Proving the ground-state spin of a ligand-bridged pair of ions of spin 1 and 3/2, with a hole as the crystal field varies

The cluster has six orbitals and six electrons, with model parameters in eV:
- ion A: orbitals d₁ and d₂ at ε = −10; U = 8, J = 1
- ligand L: orbital p at ε = −4; U = 4
- ion B: orbitals d₁, d₂ and d₃ at ε = −16; U = 8, J = 1
Each atom has Σ εᵢnᵢ + U Σ nᵢ↑nᵢ↓, plus Kanamori's (U − 5J/2)nᵢnⱼ − 2J Sᵢ·Sⱼ + J(c†ᵢ↑c†ᵢ↓cⱼ↓cⱼ↑ + h.c.) for each pair of its orbitals. The hopping −t Σσ (c†ᵢσ cⱼσ + h.c.) has t = 1.2 for A(d₁)–L(p) and B(d₁)–L(p).

Let H(λ) be this Hamiltonian with λ eV added to the levels of A(d₁) and B(d₁). E(S) is the finite model's lowest energy with six electrons and total spin S. Which spin is lowest at each point of 2 ≤ λ ≤ 5?

Lower bounds are rounded down, intervals where the spin is proved are rounded inwards, and those that contain a crossing outwards. Percentages come from the printed intervals.

Values on a grid prove nothing in between, but each E is a minimum of functions linear in λ, and so is concave. It therefore lies above the chord through any two lower bounds, between their points, and below the straight line ⟨H(λ)⟩ of any one trial state, whose slope is that state's occupation of the raised orbitals. The lower bounds below come from verified Cholesky factorizations (the numbers of multiplets are 189 for S = 1 and 35 for S = 2; 0.2 s in all), and the lines from the lowest state at each point, rounded upwards.

λ | E(1) ≥ | line above E(1) | E(2) ≥ | line above E(2) | other spins ≥
2 | −49.0477 | −52.7789 + 1.8657λ | −49.2026 | −52.9261 + 1.8618λ | −48.6729
3 | −47.2189 | −52.5799 + 1.7871λ | −47.3763 | −52.7359 + 1.7866λ | −46.7789
3.3 | −46.8403 | −49.8089 + 0.8997λ | −46.8445 | −52.6476 + 1.7586λ | −46.2226
4 | −46.2381 | −49.5127 + 0.8187λ | −45.6393 | −52.3688 + 1.6824λ | −45.6627
5 | −45.4912 | −45.8304 + 0.0679λ | −44.2430 | −49.4107 + 1.0336λ | −45.4647

The lines above E(1) from λ = 4 and 5 meet at λ ≈ 4.9045, at a height of −45.4974. The nearest rival chord, under the other spins, is at −45.4836 there and clears both ends too, so S = 1 on that whole interval. Between λ = 3.3 and 4, the chord under E(1) minus the line −52.6476 + 1.7586λ above E(2) goes from 0.00392 to −0.6249, which gives S = 2 from 3.3 up to 3.3043. Between λ = 4 and 5, the chord under the other spins minus the line −49.5127 + 0.8187λ above E(1) goes from 0.5752 to −0.0455, which gives S = 1 from 4 up to 4.926. The points were chosen one at a time, each near the middle of a long stretch that was still open. Using every interval's chords and the lines from its two ends, they decide this much:

point added | proved | share of the range left open
2 and 5 | S = 2 on (2, 2.22); S = 1 on (4.98, 5) | 92%
4 | S = 2 on (2, 2.33); S = 1 on (3.38, 5) | 35%
3 | S = 2 on (2, 3.19); S = 1 on (3.35, 5) | 5.3%
3.3 | S = 2 on (2, 3.3043); S = 1 on (3.3057, 5) | 0.047%

The quintet and the triplet cross somewhere in 3.3043 ≤ λ ≤ 3.3057. At λ = 3.3 their lines' slopes are 1.7586 and 0.8997, so raising λ favours the triplet.